Raising a lower bound with dressed operators: 8 electrons in 6 orbitals of propadienone with its C2–C3 bond stretched to 2.05 Å

Propadienone (C₃H₂O, SMILES C=C=C=O, with its heavy atoms numbered from the left), with its C2–C3 bond stretched from 1.27 to 2.05 Å. It lies in the xy plane. Bond lengths in Å: C3–O 1.17. We keep 8 electrons in 6 localized RHF/6-31G orbitals, and freeze the other 20. Filled in the mean field: 1 = sp(O), 2 = sp(C3), 3 = πz(C3–O), 4 = sp(C2). Empty: 5 = πz*(C3–O), 6 = p(C2).

Let a_p and b_p remove an up and a down electron from orbital p, and E_pq = a_p†a_q + b_p†b_q. Then H = Σ h_pq E_pq + ½ Σ (pq|rs) (E_pq E_rs − δ_qr E_ps) is defined by these rounded integrals, with h_pq = h_qp and (pq|rs) = (qp|rs) = (rs|pq). Any others are set to zero. That can drop small repulsion integrals, apart from their mean field, which we add to h. With that and the rounding, this H is only a model of the active space. Energies are in millihartree.
h11 = −3844, h22 = −3179, h33 = −3544, h44 = −2584, h55 = −3049, h66 = −2138, h12 = 30, h14 = −23, h16 = −32, h24 = −161, h26 = −147, h35 = 202, h46 = 122
(11|11) = 895, (11|22) = 278, (11|33) = 630, (11|44) = 170, (11|55) = 455, (11|66) = 158, (22|22) = 644, (22|33) = 368, (22|44) = 342, (22|55) = 517, (22|66) = 321, (33|33) = 629, (33|44) = 205, (33|55) = 513, (33|66) = 191, (44|44) = 658, (44|55) = 264, (44|66) = 552, (55|55) = 568, (55|66) = 247, (66|66) = 608
(13|13) = 75, (15|15) = 40, (23|23) = 21, (24|24) = 10, (25|25) = 80, (26|26) = 28, (35|35) = 143, (46|46) = 82, (56|56) = 4
(11|12) = 8, (11|16) = 22, (11|24) = −4, (11|26) = 28, (11|35) = −198, (11|46) = −9, (22|12) = −7, (22|14) = 4, (22|24) = 14, (22|26) = 74, (22|35) = 109, (22|46) = −38, (33|12) = −5, (33|14) = 3, (33|16) = 11, (33|24) = −3, (33|26) = 41, (33|35) = −120, (33|46) = −14, (44|16) = −8, (44|24) = 10, (44|26) = −40, (44|35) = 42, (55|12) = −10, (55|14) = 4, (55|16) = 5, (55|24) = 2, (55|26) = 64, (55|35) = 26, (55|46) = −22, (66|16) = −9, (66|24) = 7, (66|26) = −49, (66|35) = 39, (66|46) = −29
(12|26) = −2, (12|35) = −6, (13|15) = −52, (13|25) = 4, (13|34) = 2, (14|46) = −2, (15|23) = −6, (15|25) = −14, (15|45) = 2, (15|56) = −2, (16|26) = 2, (16|35) = −7, (23|25) = 40, (23|36) = 4, (23|56) = 8, (24|35) = 3, (24|46) = −18, (25|36) = 8, (25|45) = −2, (25|56) = 17, (26|35) = 17, (26|46) = −2, (35|46) = −6, (36|56) = 2

E₀ is the lowest energy of this finite-basis H for 8 electrons with total spin 0. ⟨H⟩ is linear in the moments γ_pq = ⟨E_pq⟩ and Γ(pq|rs) = ⟨E_pq E_rs⟩ − δ_qr γ_ps, the spin-free one- and two-electron reduced density matrices (RDMs). As H is real, we can take the state to be real, with γ_pq = γ_qp and Γ(pq|rs) = Γ(rs|pq) = Γ(qp|sr). Minimizing ⟨H⟩ over all values of the moments that meet a chosen set of necessary conditions is a semidefinite program, and gives a lower bound (the variational 2-RDM method, or bootstrap).

Our operators are the excitations E_pq, the triplet excitations M_pq = √6 b_p†a_q, the singlet pairs S_pq = b_q a_p + b_p a_q, the triplet pairs T_pq = √6 a_q a_p, the hole pairs S† and T†, and c_p = √2 a_p and c†. The square roots only clear fractions. Averaging a state over all directions of its spin leaves γ and Γ unchanged, so we always do so, for trial states too. Then γ and Γ determine the averages of our operators' products. Normal ordering gives
⟨E_pq†E_rs⟩ = δ_pr γ_qs + Γ(qp|rs)
⟨M_pq†M_rs⟩ = 3δ_pr γ_qs − Γ(qp|rs) − 2Γ(qs|rp)
⟨S_pq†S_rs⟩ = Γ(pr|qs) + Γ(ps|qr)
⟨T_pq†T_rs⟩ = Γ(pr|qs) − Γ(ps|qr)
For holes, add 2δ_pq w_rs + 2δ_rs w_pq − δ_ps w_rq − δ_rq w_ps to each Γ(pq|rs), where w = δ − γ.

The N-representability conditions that we impose are:
- Sum rules, two for the number of electrons and one for the total spin: Σ γ_pp = 8, Σ_r Γ(pq|rr) = 7γ_pq and Σ_r Γ(pr|rq) = −2γ_pq.
- Box bounds: 0 ≤ γ_pp ≤ 2, 0 ≤ Γ(pp|qq) ≤ 4, and any other γ is within ±1 and Γ within ±2.
- ⟨A†A⟩ ≥ 0 for each single operator A above.
- The square O†O has ⟨O†O⟩ ≥ 0 for every real combination O of the operators in a chosen basis, so that their moment matrix ⟨A†B⟩ is positive semidefinite. It has a block for each type of operator, and the constant 1 counts as type E. Complete blocks give the P (S, T), Q (S†, T†) and G (E, M) conditions.

This H is small enough to diagonalize, so we do that first. To make a trial state, we take the main kets of the exact lowest state, and optimize and round their amplitudes. This trial state, which we don't normalize, gives an upper bound. In its kets, pq creates the singlet pair a_p†b_q† + a_q†b_p†, and pp creates a_p†b_p†.
ψ = 200|11 22 33 44⟩ − 29|11 22 33 66⟩ − 28|11 22 44 55⟩ − 18|11 33 44 55⟩ + 6|11 22 35 44⟩ − 6|11 24 33 66⟩ + 4|11 22 55 66⟩ − 4|11 33 44 66⟩ + 3|11 23 44 56⟩ − 3|11 24 33 55⟩ − 3|12 33 44 55⟩ − 3|22 33 44 55⟩ − 2|11 22 33 46⟩ + 2|11 33 55 66⟩ + |11 22 35 46⟩ + |11 24 55 66⟩ − |11 26 35 44⟩ + |11 26 44 55⟩ + |16 22 35 44⟩
Its energy is U ≈ −15758.363, and its correlation energy, counted from its first ket, is 42. The orbitals hold 2.00, 1.98, 1.96, 1.96, 0.06 and 0.05 electrons, each rounded separately. By the gap we mean U minus the lower bound, and by a gain or loss a rise or fall of the lower bound. We also solve with complete blocks beforehand, and use that bound and E₀ to judge our progress and decide when to stop.

We start with the operators that act only within orbitals {1, 2}, {3, 5} or {4, 6}:
Complete blocks: c, c†
Block E: 1, E11, E12, E21, E22, E33, E35, E44, E46, E53, E55, E64, E66
Block M: M11, M12, M21, M22, M33, M35, M44, M46, M53, M55, M64, M66
Block S: S11, S12, S22, S33, S35, S44, S46, S55, S66
Block S†: S11†, S12†, S22†, S33†, S35†, S44†, S46†, S55†, S66†
Block T: T12, T35, T46
Block T†: T12†, T35†, T46†
The bound is then −17902.

The solver's cost grows with the size of the moment matrix, so here we add dressed operators: fixed combinations of up to 7 terms, each of which takes only one row. To find candidates, we take the matrix that each block would have if it were complete, as 1 − θ times its value at the minimizer plus θ times its value in ψ. We search it for small submatrices with a negative eigenvalue, and round the lowest eigenvectors of the most promising. There are three ways to use each: imposing only its own square, adding it to the basis as one operator, so that it can mix with the others in its block, and adding each of its terms separately. Each way includes the one before. At each step we try each candidate as one operator, and keep the one that gains most. Afterwards we compare the three ways for the winner and a random sample of the others. Choices are made before rounding, and ties or very near ties are broken arbitrarily. Gains, losses and computed bounds follow from the rounded gaps, so a very small gain or loss shows as zero. Moments, matrix entries, weights and other diagnostics are each rounded from unrounded values, so they can disagree in the last digits, or show as zero when small. Numbers are computed in floating point unless they are called proved. Proved bounds are rounded outwards, and the windows between them come from the printed numbers, as do percentages. By the minimizer we mean the optimal moments, taken near their analytic centre if they aren't unique.

The dual solution is a certificate: it writes ⟨H⟩ as the bound plus nonnegative terms, such as weighted squares. A term's slack is its value in ψ, so the slacks add up to the gap and show where the bound, or ψ, falls short. In a tight certificate, an operator's square can therefore have a large weight only if the operator nearly annihilates ψ. A certificate's split into squares isn't unique, so squares that we quote in different places can come from different splits.

Step 1. The gap is 2144. We try 21 candidates, and show 6.
Slack in each block or other part of the certificate, leaving out any that rounds to zero: box bounds 2117, E 3, S 2, S† 4, c 2, c† 16.
The minimizer has Γ(26|66) = 2 (0.00 in ψ; coefficient −98 in ⟨H⟩, counting every term with this moment), γ66 = 0.07, Γ(22|66) = 0.11, Γ(26|62) = −0.06 and Γ(66|66) = 0.05. For O = M26 + M66,
⟨O†O⟩ = [3γ66 − 2Γ(22|66) − Γ(26|62)] + [3γ66 − 3Γ(66|66)] − 6Γ(26|66) = 0.05 + 0.06 − 12.00 = −11.89, against less than 0.1 in ψ.
θ | O | ⟨O†O⟩ | in ψ | gain from its square | as one operator | as separate terms
0 | M26 + M44 | −12 | <0.1 | 130 | 769 | 769
0 | M42 + M46 | −14 | 0.2 | 293 | 414 | 414
0 | M26 + M66 | −12 | <0.1 | 317 | 769 | 769
0 | T46 + 0.9 T26 − 0.5 T16 | −8.5 | 0.20 | 14 | 14 | 20
0 | T46† + 0.9 T26† − 0.5 T16† | −8.8 | 0.04 | 15 | 15 | 25
0 | T26† + T46† | −7.5 | 0.04 | 15 | 15 | 15
We keep M26 + M44. Since M26 puts an electron into the nearly full sp(C3), it nearly annihilates ψ, and its square averages to only 0.0094 there.

Step 2. The gap is 1375. We try 22 candidates, and show 6.
Slack by part: box bounds 1282, single operators 1, E 7, M 3, S 2, S† 18, c 8, c† 54.
Terms with most slack, taking at most one from each block: 115(2 − Γ(26|44)) has 231; 58(2 + Γ(26|55)) has 116; 38(2 + Γ(11|16)) has 76.
The off-diagonal moments that lower the minimizer's energy most, relative to ψ, are Γ(26|55) = −2 (0.00 in ψ; coefficient 128 in ⟨H⟩), Γ(26|33) = −2 (0.00 in ψ; coefficient 82 in ⟨H⟩) and Γ(26|44) = 2 (−0.01 in ψ; coefficient −80 in ⟨H⟩).
The minimizer has Γ(24|44) = −2 (0.00 in ψ; coefficient 20 in ⟨H⟩), γ22 = 1.70, γ24 = 0.15, γ44 = 1.81, Γ(22|44) = 3.27, Γ(24|42) = −1.44 and Γ(44|44) = 1.66. For O = M42 − M44,
⟨O†O⟩ = [3γ22 − 2Γ(22|44) − Γ(24|42)] + [3γ44 − 3Γ(44|44)] − 2[3γ24 − 3Γ(24|44)] = 0.00 + 0.45 − 12.90 = −12.45, against 0.1 in ψ.
θ | O | ⟨O†O⟩ | in ψ | gain from its square | as one operator | as separate terms
0 | M42 − M44 | −12 | 0.1 | 30 | 392 | 392
0 | M11 − M16 | −12 | <0.1 | 85 | 159 | 159
0 | S14† + S26† − S44† + 0.8 S33† + 0.8 S55† − 0.7 S24† | −50 | 1.9 | 63 | 97 | 558
0.7 | S44† − 0.9 S14† − 0.9 S26† − 0.8 S33† + 0.6 S24† − 0.5 S55† | −40 | 0.6 | 64 | 97 | 558
0 | T25 − 0.9 T56 − 0.8 T36 + 0.5 T23 | −12 | 1.8 | 133 | 133 | 209
0.7 | T25 − 0.8 T56 − 0.7 T36 + 0.2 T23 | −9.1 | 0.49 | 109 | 109 | 209
We keep M42 − M44. Since M42 puts an electron into the nearly full sp(C2), it nearly annihilates ψ, and its square averages to only 0.12 there.

Step 3. The gap is 983. We try 25 candidates, and show 6.
Terms with most slack: 45(2 + Γ(26|55)) has 91; 38(2 + Γ(11|16)) has 76.
The minimizer has Γ(16|33) = −2 (0.00 in ψ; coefficient 22 in ⟨H⟩) and Γ(13|34) = −2 (0.00 in ψ; coefficient 4 in ⟨H⟩). For A = S13†, B = S34† and C = S36†,
⟨A†A⟩ = 2 − γ11 − γ33 + Γ(11|33) + Γ(13|31) = 0
⟨A†B⟩ = −γ14 + Γ(13|34) + Γ(14|33) = −4.10, ⟨B†B⟩ = 2 − γ33 − γ44 + Γ(33|44) + Γ(34|43) = 0.11
⟨A†C⟩ = −γ16 + Γ(13|36) + Γ(16|33) = −4.00, ⟨B†C⟩ = −γ46 + Γ(33|46) + Γ(34|63) = −0.13, ⟨C†C⟩ = 2 − γ33 − γ66 + Γ(33|66) + Γ(36|63) = 0.01
So O = A + 0.7B + 0.7C has ⟨O†O⟩ = −11, against less than 0.1 in ψ.
θ | O | ⟨O†O⟩ | in ψ | gain from its square | as one operator | as separate terms
0.7 | E14 + 0.9 E16 + 0.9 E41 − 0.9 E44 − 0.9 E66 + 0.8 E33 + 0.7 E55 | −35 | 0.1 | 33 | 63 | 379
0.7 | E13 + E34 + 0.9 E31 + 0.8 E43 | −13 | 0.1 | 14 | 14 | 20
0 | E26 + 0.9 E55 | −3.0 | 0.09 | 79 | 365 | 365
0 | M14 + 0.8 M41 − 0.7 M33 − 0.7 M55 + 0.6 M11 + 0.6 M64 | −52 | 2.2 | 35 | 66 | 106
0 | S13† + 0.7 S34† + 0.7 S36† | −11 | <0.1 | 35 | 35 | 36
0.7 | T56 − 0.6 T15 − 0.6 T25 − 0.1 T23 | −6.6 | 0.18 | 14 | 14 | 102
We keep E26 + 0.9 E55.

Step 4. The gap is 618. We try 22 candidates, and show 4.
Terms with most slack: 38(2 + Γ(11|16)) has 76; 34(2 + Γ(25|65)) has 68.
Off the diagonal, the energy is lowered most by γ24 = 0.33 (0.01 in ψ; coefficient −322 in ⟨H⟩), Γ(11|16) = −2 (0.00 in ψ; coefficient 44 in ⟨H⟩), Γ(25|65) = −2 (0.00 in ψ; coefficient 34 in ⟨H⟩) and Γ(16|33) = −2 (0.00 in ψ; coefficient 22 in ⟨H⟩).
The minimizer has Γ(25|65) = −2 (0.00 in ψ; coefficient 34 in ⟨H⟩) and Γ(23|65) = −2 (−0.01 in ψ; coefficient 16 in ⟨H⟩). For A = M25, B = M36 and C = M56,
⟨A†A⟩ = 3γ55 − 2Γ(22|55) − Γ(25|52) = 0.52
⟨A†B⟩ = −2Γ(23|65) − Γ(25|63) = 6, ⟨B†B⟩ = 3γ66 − 2Γ(33|66) − Γ(36|63) = 0.01
⟨A†C⟩ = −3Γ(25|65) = 6, ⟨B†C⟩ = −2Γ(35|66) − Γ(36|65) = −0.08, ⟨C†C⟩ = 3γ66 − 2Γ(55|66) − Γ(56|65) = 0.38
So O = A − 0.7B − 0.7C has ⟨O†O⟩ = −16, against 0.1 in ψ.
θ | O | ⟨O†O⟩ | in ψ | gain from its square | as one operator | as separate terms
0 | E35 − 0.8 E16 + 0.8 E24 + 0.8 E53 + 0.7 E42 − 0.6 E33 − 0.6 E61 | −25 | 2.7 | 64 | 242 | 361
0 | M25 − 0.7 M36 − 0.7 M56 | −16 | 0.1 | 104 | 104 | 111
0 | S14† + 0.8 S33† + 0.8 S55† − 0.7 S11† − 0.7 S16† + 0.7 S26† | −34 | 1.9 | 30 | 60 | 384
0 | T25† + 0.8 T45† − 0.6 T34† | −9.4 | 0.05 | 33 | 33 | 40
We keep E35 − 0.8 E16 + 0.8 E24 + 0.8 E53 + 0.7 E42 − 0.6 E33 − 0.6 E61.

Step 5. The gap is 376. We try 21 candidates, and show 6.
Terms with most slack: 34(2 + Γ(25|65)) has 68; 20(2 + Γ(11|16)) has 40; 16(2 + Γ(25|63)) has 32.
Off the diagonal, the energy is lowered most by Γ(11|16) = −2 (0.00 in ψ; coefficient 44 in ⟨H⟩), γ24 = 0.24 (0.01 in ψ; coefficient −322 in ⟨H⟩), Γ(25|65) = −2 (0.00 in ψ; coefficient 34 in ⟨H⟩) and Γ(25|63) = −2 (0.00 in ψ; coefficient 16 in ⟨H⟩).
The minimizer has Γ(25|65) = −2 (0.00 in ψ; coefficient 34 in ⟨H⟩), Γ(25|63) = −2 (0.00 in ψ; coefficient 16 in ⟨H⟩), Γ(23|65) = −2 (−0.01 in ψ; coefficient 16 in ⟨H⟩), Γ(22|66) = 0.28, Γ(26|62) = −0.08, Γ(33|55) = 0.37, Γ(35|53) = −0.18, Γ(35|55) = −0.01 and Γ(55|55) = 0.11. For O = S26 + 0.7 S35 + 0.7 S55,
⟨O†O⟩ = [Γ(22|66) + Γ(26|62)] + 0.49[Γ(33|55) + Γ(35|53)] + 0.98Γ(55|55) + 1.4[Γ(23|65) + Γ(25|63)] + 2.8Γ(25|65) + 1.96Γ(35|55) = 0.20 + 0.09 + 0.11 − 5.60 − 5.60 − 0.02 = −10.82, against 0.1 in ψ.
θ | O | ⟨O†O⟩ | in ψ | gain from its square | as one operator | as separate terms
0 | M16 − 0.7 M11 + 0.7 M21 | −17 | <0.1 | 15 | 66 | 66
0.7 | M56 − 0.9 M25 − 0.8 M23 + 0.7 M15 + 0.7 M36 − 0.7 M45 | −55 | 0.2 | 106 | 106 | 197
0 | M25 − M56 | −11 | 0.2 | 63 | 63 | 63
0 | S26 + 0.7 S35 + 0.7 S55 | −11 | 0.1 | 123 | 161 | 161
0 | S55 + 0.9 S26 + 0.7 S14 − 0.7 S16 − 0.6 S11 + 0.5 S33 | −32 | 3.1 | 38 | 48 | 257
0 | S26† − 0.9 S11† + 0.9 S14† + 0.8 S33† + 0.8 S55† − 0.7 S16† | −45 | 1.9 | 47 | 93 | 292
We keep S26 + 0.7 S35 + 0.7 S55.

Step 6. The gap is 215.1. We try 23 candidates, and show 5.
Slack by part: box bounds 175, single operators 1, E 13, M 5, S 8, S† 8, c† 5.
Off the diagonal, the energy is lowered most by Γ(11|16) = −2 (0.00 in ψ; coefficient 44 in ⟨H⟩), γ24 = 0.19 (0.01 in ψ; coefficient −322 in ⟨H⟩), Γ(16|53) = 2 (0.00 in ψ; coefficient −14 in ⟨H⟩) and Γ(16|35) = 2 (0.02 in ψ; coefficient −14 in ⟨H⟩).
The minimizer has Γ(11|24) = −1.65 (0.02 in ψ; coefficient −8 in ⟨H⟩) and Γ(12|41) = 0.83 (−0.01 in ψ; coefficient 0 in ⟨H⟩). For A = T12† and B = T14†,
⟨A†A⟩ = 6 − 3γ11 − 3γ22 + Γ(11|22) − Γ(12|21) = 0.00
⟨A†B⟩ = −3γ24 + Γ(11|24) − Γ(12|41) = −3.06, ⟨B†B⟩ = 6 − 3γ11 − 3γ44 + Γ(11|44) − Γ(14|41) = 0.02
So O = A + B has ⟨O†O⟩ = −6.1, against 0 in ψ.
θ | O | ⟨O†O⟩ | in ψ | gain from its square | as one operator | as separate terms
0 | E13 + E31 + E34 + E43 | −16 | 0.1 | 15.7 | 15.7 | 15.9
0 | E35 − 0.9 E16 + 0.9 E55 − 0.8 E24 − 0.8 E42 + 0.8 E53 − 0.7 E61 | −32 | 1.9 | 33.4 | 89.5 | 104.9
0 | S11† + S16† | −8.5 | <0.01 | 45.0 | 60.9 | 60.9
0 | T45 − 0.9 T25 | −5.0 | 0.26 | 4.9 | 4.9 | 4.9
0 | T12† + T14† | −6.1 | 0 | 43.0 | 44.2 | 44.2
We keep E35 − 0.9 E16 + 0.9 E55 − 0.8 E24 − 0.8 E42 + 0.8 E53 − 0.7 E61.

Step 7. The gap is 125.6. We try 23 candidates, and show 5.
Off the diagonal, the energy is lowered most by Γ(16|35) = 2 (0.02 in ψ; coefficient −14 in ⟨H⟩), γ24 = 0.09 (0.01 in ψ; coefficient −322 in ⟨H⟩) and γ26 = 0.06 (0.00 in ψ; coefficient −294 in ⟨H⟩).
The minimizer has Γ(16|53) = −1.70 (0.00 in ψ; coefficient −14 in ⟨H⟩), Γ(11|55) = 0.21, Γ(13|56) = 0, Γ(15|51) = −0.11, Γ(33|66) = 0.28 and Γ(36|63) = −0.12. For O = T15 − T36,
⟨O†O⟩ = [Γ(11|55) − Γ(15|51)] + [Γ(33|66) − Γ(36|63)] − 2[Γ(13|56) − Γ(16|53)] = 0.32 + 0.40 − 3.40 = −2.68, against 0.30 in ψ.
θ | O | ⟨O†O⟩ | in ψ | gain from its square | as one operator | as separate terms
0 | E14 + E41 + 0.9 E33 + 0.7 E55 − 0.6 E11 − 0.5 E44 | −20 | 0.2 | 29.0 | 46.6 | 48.2
0 | S14† + 0.6 S33† − 0.5 S11† − 0.5 S44† + 0.4 S55† | −15 | 0.4 | 22.3 | 44.2 | 44.2
0 | S15† + S45† | −7.9 | 0.04 | 17.4 | 17.4 | 17.6
0 | T15 − T36 | −2.7 | 0.30 | 0.0 | 0.0 | 0.0
0 | T36† + 0.8 T13† − 0.6 T15† | −5.2 | 0.12 | 5.9 | 5.9 | 8.1
We keep E14 + E41 + 0.9 E33 + 0.7 E55 − 0.6 E11 − 0.5 E44. To see why E44 and E33 go together, note that E44|11 22 33 44⟩ = E33|11 22 33 44⟩. So this ket of ψ is annihilated by E44 − E33. Its square averages to 0.16 in ψ, against 3.9 for E44 alone.

Step 8. The gap is 79.0. We try 21 candidates, and show 5.
Terms with most slack: the square of E22 + 0.68 E66 + 0.67 E44 − 4.14 + … with weight 133 has 9; 4.0(2 − Γ(15|56)) has 8.
Off the diagonal, the energy is lowered most by Γ(16|35) = 2 (0.02 in ψ; coefficient −14 in ⟨H⟩), γ24 = 0.09 (0.01 in ψ; coefficient −322 in ⟨H⟩), γ26 = 0.05 (0.00 in ψ; coefficient −294 in ⟨H⟩) and Γ(25|25) = −0.32 (−0.17 in ψ; coefficient 80 in ⟨H⟩).
The minimizer has Γ(15|56) = 2 (0.00 in ψ; coefficient −4 in ⟨H⟩), γ55 = 0.12, γ66 = 0.15, Γ(11|66) = 0.29, Γ(16|55) = 0.06, Γ(16|61) = −0.14 and Γ(55|55) = 0.10. For O = M16 + M55,
⟨O†O⟩ = [3γ66 − 2Γ(11|66) − Γ(16|61)] + [3γ55 − 3Γ(55|55)] − 2[2Γ(15|56) + Γ(16|55)] = 0.01 + 0.06 − 8.12 = −8.05, against 0.01 in ψ.
θ | O | ⟨O†O⟩ | in ψ | gain from its square | as one operator | as separate terms
0.7 | E13 + E34 | −4.0 | 0.04 | 7.9 | 7.9 | 7.9
0 | M16 + M55 | −8.1 | 0.01 | 8.1 | 15.8 | 15.8
0 | S55 + 0.7 S14 − 0.6 S16 − 0.5 S24 + 0.4 S66 | −15 | 1.5 | 22.4 | 26.8 | 34.9
0.7 | T15 − 0.9 T56 − 0.6 T36 − 0.1 T13 | −5.3 | 0.25 | 3.2 | 3.2 | 6.5
0 | T16† + T46† | −3.5 | 0.01 | 6.3 | 6.4 | 6.4
We keep S55 + 0.7 S14 − 0.6 S16 − 0.5 S24 + 0.4 S66.

Step 9. The gap is 52.2. We try 24 candidates, and show 4.
Terms with most slack: 3.7(2 + Γ(13|43)) has 7; the square of E22 + 0.64 E55 + 0.59 E44 − 4.08 + … with weight 161 has 6; 2.6(2 − Γ(15|56)) has 5.
Off the diagonal, the energy is lowered most by Γ(16|35) = 2 (0.02 in ψ; coefficient −14 in ⟨H⟩), γ24 = 0.09 (0.01 in ψ; coefficient −322 in ⟨H⟩), γ26 = 0.05 (0.00 in ψ; coefficient −294 in ⟨H⟩) and Γ(25|25) = −0.31 (−0.17 in ψ; coefficient 80 in ⟨H⟩).
The minimizer has Γ(13|63) = −2 (0.00 in ψ; coefficient 0 in ⟨H⟩) and Γ(13|43) = −2 (0.00 in ψ; coefficient 4 in ⟨H⟩). For A = S33†, B = S14† and C = S16†,
⟨A†A⟩ = 4 − 4γ33 + 2Γ(33|33) = 0.07
⟨A†B⟩ = 2Γ(13|43) = −4, ⟨B†B⟩ = 2 − γ11 − γ44 + Γ(11|44) + Γ(14|41) = 0
⟨A†C⟩ = 2Γ(13|63) = −4, ⟨B†C⟩ = −γ46 + Γ(11|46) + Γ(14|61) = −0.02, ⟨C†C⟩ = 2 − γ11 − γ66 + Γ(11|66) + Γ(16|61) = 0.01
So O = A + 0.7B + 0.7C has ⟨O†O⟩ = −11, against 0.1 in ψ.
θ | O | ⟨O†O⟩ | in ψ | gain from its square | as one operator | as separate terms
0.7 | S14† + S33† | −7.9 | 0.08 | 7.8 | 10.5 | 10.5
0 | S33† + 0.7 S14† + 0.7 S16† | −11 | 0.1 | 3.5 | 6.1 | 14.4
0.7 | T56 − 0.9 T15 | −3.0 | 0.15 | 6.2 | 6.2 | 6.2
0.7 | T13† + 0.9 T36† | −3.6 | 0.10 | 7.2 | 7.2 | 7.4
We keep S14† + S33†.

Step 10. The gap is 41.7. We try 24 candidates, and show 6.
Slack by part: box bounds 12.5, single operators 0.2, E 13.4, M 5.4, S 3.8, S† 5.1, T† 0.1, c† 1.2.
The minimizer has Γ(15|56) = 2 (0.00 in ψ; coefficient −4 in ⟨H⟩) and Γ(15|65) = −1.48 (0.00 in ψ; coefficient −4 in ⟨H⟩). For A = E15, B = E65, C = E56 and D = E51,
⟨A†A⟩ = γ55 + Γ(15|51) = 0.01
⟨A†B⟩ = Γ(15|56) = 2, ⟨B†B⟩ = γ55 + Γ(56|65) = 0.06
⟨A†C⟩ = Γ(15|65) = −1.48, ⟨B†C⟩ = Γ(56|56) = 0.04, ⟨C†C⟩ = γ66 + Γ(56|65) = 0.08
⟨A†D⟩ = Γ(15|15) = −0.08, ⟨B†D⟩ = Γ(15|65) = −1.48, ⟨C†D⟩ = γ16 + Γ(15|56) = 1.87, ⟨D†D⟩ = γ11 + Γ(15|51) = 1.88
So O = A − 0.9B + 0.8C − 0.6D has ⟨O†O⟩ = −8.5, against 0.80 in ψ.
θ | O | ⟨O†O⟩ | in ψ | gain from its square | as one operator | as separate terms
0 | E15 − 0.9 E65 + 0.8 E56 − 0.6 E51 | −8.5 | 0.80 | 2.6 | 2.6 | 9.1
0 | M16 + M55 | −8.1 | 0.01 | 8.1 | 9.9 | 9.9
0.7 | S55 + 0.8 S16 − 0.4 S24 | −7.3 | 0.41 | 1.2 | 1.3 | 2.7
0.7 | S16 + S55 | −5.6 | 0.16 | 1.1 | 1.2 | 1.2
0 | T13† + T36† | −3.4 | 0.12 | 6.6 | 6.6 | 6.8
0.7 | T13† + 0.9 T36† | −3.1 | 0.10 | 6.6 | 6.6 | 6.8
We keep M16 + M55.

If a square averages to −v at the minimizer, forcing it up to zero should raise the bound by about kv²/2, where k is its stiffness. A new operator often gains more than that, since it allows other squares too. One extra solve gives the stiffness of every square: 1/k = gᵀ(∇²Φ)⁻¹g, where g is the gradient of that average with respect to the independent moments, and Φ = −μ Σ log det is the interior-point solver's barrier, summed over the blocks and scalar inequalities, at the central path's point with μ = gap/200. These estimates can be a poor guide, so we leave them out at steps where box bounds account for much of the gap.

Step 11. The gap is 31.8. We try 17 candidates, and show 6.
Terms with most slack: the square of E22 + 0.68 E26 + 0.62 E35 − 2.62 + … with weight 77 has 6; the square of S22† + 0.36 S11† + 0.29 S44† − 0.22 S12† + … with weight 67 has 4.5; the square of M26 + 0.22 M46 − 0.2 M35 + 0.2 M44 + … with weight 29 has 3.7.
The minimizer has Γ(16|35) = 2 (0.02 in ψ; coefficient −14 in ⟨H⟩) and Γ(16|53) = −1.57 (0.00 in ψ; coefficient −14 in ⟨H⟩). For A = E16, B = E35, C = E53 and D = E61,
⟨A†A⟩ = γ66 + Γ(16|61) = 0.01
⟨A†B⟩ = Γ(16|53) = −1.57, ⟨B†B⟩ = γ55 + Γ(35|53) = 0.06
⟨A†C⟩ = Γ(16|35) = 2, ⟨B†C⟩ = Γ(35|35) = −0.26, ⟨C†C⟩ = γ33 + Γ(35|53) = 1.88
⟨A†D⟩ = Γ(16|16) = −0.01, ⟨B†D⟩ = Γ(16|35) = 2, ⟨C†D⟩ = Γ(16|53) = −1.57, ⟨D†D⟩ = γ11 + Γ(16|61) = 1.85
So O = A + B − 0.6C − 0.6D has ⟨O†O⟩ = −7.3, against 1.7 in ψ.
θ | O | ⟨O†O⟩ | in ψ | k | kv²/2 | gain from its square | as one operator | as separate terms
0 | E16 + E35 − 0.6 E53 − 0.6 E61 | −7.3 | 1.7 | 0.53 | 14 | 3.0 | 6.2 | 12.6
0.7 | E35 + 0.9 E16 − 0.2 E61 | −3.5 | 0.11 | 3.0 | 18 | 3.5 | 6.2 | 12.6
0 | M56 − 0.9 M15 − 0.5 M31 | −10 | 0.2 | 0.10 | 5.0 | 1.5 | 1.5 | 4.5
0 | M13 − M65 | −4.6 | 0.16 | 1.6 | 17 | 3.5 | 3.5 | 3.5
0.7 | S24† − 0.3 S55† | −2.0 | 0.32 | 1.6 | 3.2 | 1.1 | 2.4 | 2.4
0.7 | T15† − 0.9 T36† | −4.2 | 0.09 | 2.0 | 18 | 3.5 | 3.5 | 3.6
We keep E16 + E35 − 0.6 E53 − 0.6 E61.

Step 12. The gap is 25.59. We try 15 candidates, and show 5.
Off the diagonal, the energy is lowered most by γ24 = 0.08 (0.01 in ψ; coefficient −322 in ⟨H⟩), γ26 = 0.04 (0.00 in ψ; coefficient −294 in ⟨H⟩) and Γ(11|35) = 0.123 (0.097 in ψ; coefficient −396 in ⟨H⟩).
The minimizer has Γ(23|56) = −0.11 (−0.01 in ψ; coefficient 16 in ⟨H⟩) and Γ(24|55) = 0.08 (0.01 in ψ; coefficient 4 in ⟨H⟩). For A = T25, B = T36, C = T45 and D = T34,
⟨A†A⟩ = Γ(22|55) − Γ(25|52) = 0.190
⟨A†B⟩ = Γ(23|56) − Γ(26|53) = −0.172, ⟨B†B⟩ = Γ(33|66) − Γ(36|63) = 0.37
⟨A†C⟩ = Γ(24|55) − Γ(25|54) = 0.103, ⟨B†C⟩ = Γ(34|65) − Γ(35|64) = 0.085, ⟨C†C⟩ = Γ(44|55) − Γ(45|54) = 0.16
⟨A†D⟩ = Γ(23|54) − Γ(24|53) = −0.71, ⟨B†D⟩ = Γ(33|46) − Γ(34|63) = −0.10, ⟨C†D⟩ = Γ(34|45) − Γ(35|44) = −0.16, ⟨D†D⟩ = Γ(33|44) − Γ(34|43) = 5.56
So O = A + 0.6B − 0.6C + 0.1D has ⟨O†O⟩ = −0.090, against 0.26 in ψ.
θ | O | ⟨O†O⟩ | in ψ | k | kv²/2 | gain from its square | as one operator | as separate terms
0 | S55 − 0.8 S24 | −5.0 | 1.3 | 0.28 | 3.5 | 1.05 | 2.10 | 2.10
0.7 | S16† + 0.8 S33† + 0.3 S55† | −4.1 | 0.14 | 0.016 | 0.13 | 0.01 | 1.31 | 1.31
0 | T25 − 0.9 T45 + 0.5 T36 − 0.3 T56 − 0.1 T23 + 0.1 T34 | −0.20 | 0.36 | 2.5 | 0.05 | 0.06 | 0.06 | 0.18
0 | T25 + 0.6 T36 − 0.6 T45 + 0.1 T34 | −0.090 | 0.26 | 8.3 | 0.03 | 0.05 | 0.05 | 0.09
0.7 | T34† + 0.9 T25† | −1.2 | 0.01 | 0.13 | 0.09 | 0.11 | 0.11 | 0.11
We keep S55 − 0.8 S24.

Step 13. The gap is 23.49. We try 11 candidates, and show 6.
Slack by part: single operators 0.1, E 10.6, M 5.2, S 3.5, S† 4.0, T† 0.1.
The minimizer has Γ(13|63) = −1.40 (0.00 in ψ; coefficient 0 in ⟨H⟩), Γ(11|66) = 0.25, Γ(16|61) = −0.12 and Γ(33|33) = 1.93. For O = S16 + 0.5 S33,
⟨O†O⟩ = [Γ(11|66) + Γ(16|61)] + 0.5Γ(33|33) + 2Γ(13|63) = 0.13 + 0.97 − 2.80 = −1.70, against 1.0 in ψ.
θ | O | ⟨O†O⟩ | in ψ | k | kv²/2 | gain from its square | as one operator | as separate terms
0 | M13 − M36 | −8.3 | 0.01 | 0.035 | 1.2 | 0.54 | 0.54 | 0.54
0 | S16 + 0.5 S33 | −1.7 | 1.0 | 0.32 | 0.46 | 0.27 | 0.51 | 0.51
0.7 | S16 + 0.2 S33 | −0.84 | 0.20 | 2.0 | 0.71 | 0.36 | 0.51 | 0.51
0 | S16† + S33† | −5.5 | 0.08 | 0.079 | 1.2 | 0.53 | 0.73 | 0.73
0 | T25† + T34† | −1.7 | 0.01 | 0.11 | 0.16 | 0.17 | 0.17 | 0.17
0 | T46† + 0.9 T26† | −0.16 | 0.028 | 200 | 2.6 | 4.56 | 4.61 | 4.61
We keep T46† + 0.9 T26†.

Step 14. The gap is 18.88. We try 13 candidates, and show 4.
Terms with most slack: the square of E26 + 0.91 E55 + 0.85 E22 − 2.41 + … with weight 59 has 3.8; the square of M26 + 0.42 M44 + 0.42 M33 + 0.38 M66 + … with weight 34 has 3.2; the square of S22† + 0.46 S11† − 0.34 S12† + 0.2 S55† + … with weight 80 has 2.7.
Off the diagonal, the energy is lowered most by γ24 = 0.05 (0.01 in ψ; coefficient −322 in ⟨H⟩), Γ(11|35) = 0.123 (0.097 in ψ; coefficient −396 in ⟨H⟩) and Γ(24|35) = −1.68 (0.00 in ψ; coefficient 6 in ⟨H⟩).
The minimizer has Γ(25|36) = −0.29 (−0.02 in ψ; coefficient 16 in ⟨H⟩) and Γ(26|35) = −0.25 (−0.05 in ψ; coefficient 34 in ⟨H⟩). For A = S23† and B = S56†,
⟨A†A⟩ = 2 − γ22 − γ33 + Γ(22|33) + Γ(23|32) = 0.01
⟨A†B⟩ = Γ(25|36) + Γ(26|35) = −0.55, ⟨B†B⟩ = 2 − γ55 − γ66 + Γ(55|66) + Γ(56|65) = 1.86
So O = A + 0.3B has ⟨O†O⟩ = −0.15, against 0.13 in ψ.
θ | O | ⟨O†O⟩ | in ψ | k | kv²/2 | gain from its square | as one operator | as separate terms
0 | E35 − 0.9 E24 + 0.9 E42 − 0.6 E53 | −8.3 | 1.1 | 0.046 | 1.6 | 0.67 | 3.14 | 3.14
0.7 | E35 − 0.7 E24 + 0.7 E42 | −4.5 | 0.07 | 0.19 | 1.9 | 0.82 | 3.14 | 3.14
0.7 | S16 − 0.3 S35 + 0.2 S33 | −0.95 | 0.19 | 1.4 | 0.63 | 0.40 | 0.67 | 0.67
0 | S23† + 0.3 S56† | −0.15 | 0.13 | 200 | 2.3 | 2.58 | 2.58 | 4.78
We keep E35 − 0.9 E24 + 0.9 E42 − 0.6 E53.

Step 15. The gap is 15.74. We try 12 candidates, and show 6.
θ | O | ⟨O†O⟩ | in ψ | k | kv²/2 | gain from its square | as one operator | as separate terms
0 | E13 + E36 | −2.7 | <0.01 | 0.31 | 1.1 | 0.50 | 0.50 | 0.50
0.7 | S16 + 0.2 S33 | −0.85 | 0.20 | 1.9 | 0.69 | 0.36 | 0.51 | 0.51
0 | S23† + 0.3 S56† | −0.14 | 0.13 | 250 | 2.5 | 2.54 | 2.54 | 4.76
0 | T36 + 0.9 T25 − 0.8 T45 | −0.060 | 0.28 | 10 | 0.02 | 0.01 | 0.01 | 0.01
0 | T25† + 0.9 T36† + 0.4 T34† | −0.20 | 0.072 | 21 | 0.42 | 0.69 | 0.69 | 1.04
0 | T25† + 0.9 T36† | −0.16 | 0.072 | 57 | 0.73 | 0.85 | 0.85 | 0.95
We keep S23† + 0.3 S56†.

Step 16. The gap is 13.20. We try 12 candidates, and show 5.
Slack by part: single operators 0.2, E 4.3, M 0.8, S 2.2, S† 5.0, T† 0.7.
θ | O | ⟨O†O⟩ | in ψ | k | kv²/2 | gain from its square | as one operator | as separate terms
0 | E13 + E36 | −2.6 | <0.01 | 0.31 | 1.0 | 0.47 | 0.47 | 0.48
0 | M13 − M36 | −7.9 | 0.01 | 0.035 | 1.1 | 0.48 | 0.48 | 0.48
0 | S23† + 0.2 S56† | −0.034 | 0.052 | 9500 | 5.5 | 1.46 | 2.22 | 2.22
0 | T25† + 0.8 T34† | −0.29 | 0.011 | 0.94 | 0.04 | 0.01 | 0.01 | 0.01
0.7 | T25† + 0.8 T34† + 0.3 T36† | −0.34 | 0.010 | 0.94 | 0.05 | 0.01 | 0.01 | 0.41
We keep S23† + 0.2 S56†.

Step 17. The gap is 10.98. We try 11 candidates, and show 4.
Terms with most slack: the square of E22 + 0.9 E55 + 0.77 E35 − 3.6 + … with weight 118 has 2.1; the square of S46 − 0.82 S26 + 0.68 S66 + 0.27 S55 + … with weight 12 has 1.3; the square of S22† + 0.59 S11† − 0.37 S12† + 0.18 S55† + … with weight 94 has 1.2.
Off the diagonal, the energy is lowered most by Γ(11|35) = 0.117 (0.097 in ψ; coefficient −396 in ⟨H⟩), γ24 = 0.036 (0.012 in ψ; coefficient −322 in ⟨H⟩) and Γ(25|25) = −0.24 (−0.17 in ψ; coefficient 80 in ⟨H⟩).
θ | O | ⟨O†O⟩ | in ψ | k | kv²/2 | gain from its square | as one operator | as separate terms
0 | E13 + E36 | −2.6 | <0.01 | 0.32 | 1.1 | 0.49 | 0.49 | 0.50
0 | S16 + 0.5 S33 | −1.7 | 1.0 | 0.33 | 0.48 | 0.26 | 0.51 | 0.51
0 | S16† + S33† | −5.3 | 0.08 | 0.082 | 1.2 | 0.50 | 0.75 | 0.75
0 | T25 + T36 − T45 + 0.2 T56 | −0.076 | 0.35 | 5.4 | 0.02 | 0.02 | 0.02 | 0.02
We keep S16† + S33†.

Step 18. The gap is 10.23. We try 22 candidates, and show 5.
θ | O | ⟨O†O⟩ | in ψ | k | kv²/2 | gain from its square | as one operator | as separate terms
0 | E23 + E34 | −0.50 | 0.054 | 0.30 | 0.04 | 0.03 | 0.03 | 0.03
0.7 | M23 − 0.8 M34 − 0.5 M36 | −1.6 | 0.11 | 0.059 | 0.08 | 0.06 | 0.06 | 0.28
0 | S23† + S25† + 0.1 S56† | −0.058 | 0.011 | 370 | 0.62 | 1.32 | 1.33 | 1.33
0 | T45 − 0.9 T25 − 0.9 T36 | −0.043 | 0.31 | 7.0 | 0.01 | 0.02 | 0.02 | 0.02
0 | T36† + 0.8 T25† | −0.11 | 0.095 | 46 | 0.28 | 0.23 | 0.23 | 0.30
We keep S23† + S25† + 0.1 S56†.

With 18 dressed operators, the bound is −15767.26 and the gap is 8.90. We stop here to keep the program small. The operators' squares alone would leave a gap of 1477, and their separate terms (20 new operators) would leave 8.67.
For comparison, a greedy search with up to 18 plain operators picks these, with the gap after each: E26 → 1022; E42 → 709; E16 → 417; S26† → 260.1; M26 → 141.7; E14 → 72.8; S14† → 57.0; M42 → 44.5; S24 → 36.2; M16 → 27.88; S16 → 19.89; E62 → 16.33; E24 → 13.22; M62 → 10.65; M24 → 8.78; S26 → 8.21; E61 → 7.71; S24† → 7.29.

Completing every block, which gives all of P, Q and G, would leave a gap of 2.052. Adding the T1 and T2 conditions as well, ⟨O†O + OO†⟩ ≥ 0 for every cubic O, would leave 0.428.

The sum-of-squares certificate for the conditions that we chose, rounded to rational numbers and verified in exact arithmetic, proves E₀ ≥ −15767.27. These are some of its main squares:
weight | operator | slack
386 | E44 + 0.99 E66 + 0.7 E22 − 4.34 + … | 1.3
90 | S33† − 0.59 S35† + 0.18 S22† + 0.14 S55† + … | 0.1
80 | E55 + 0.97 E22 + 0.94 E35 − 3.49 + … | 1.4
58 | S25† − 0.37 S23† − 0.05 S56† | 0.3
16 | E16 − 0.95 E26 + 0.67 E33 − 1.93 + … | 0.5
10 | E16 + 0.71 E24 − 0.32 E35 + 0.31 + … | 0.1
The sum E44 + E66 counts the electrons in sp(C2) and p(C2) together, and that number fluctuates much less than its parts: its variance is 0.0051 in ψ, against 0.082 for E44 alone.

With the trial state, we have proved −15767.27 ≤ E₀ ≤ −15758.36, a window of 8.91, or 21% of ψ's correlation energy. Our earlier diagonalization gave E₀ ≈ −15758.78, so the lower bound is off by 8.49 and the upper by 0.42.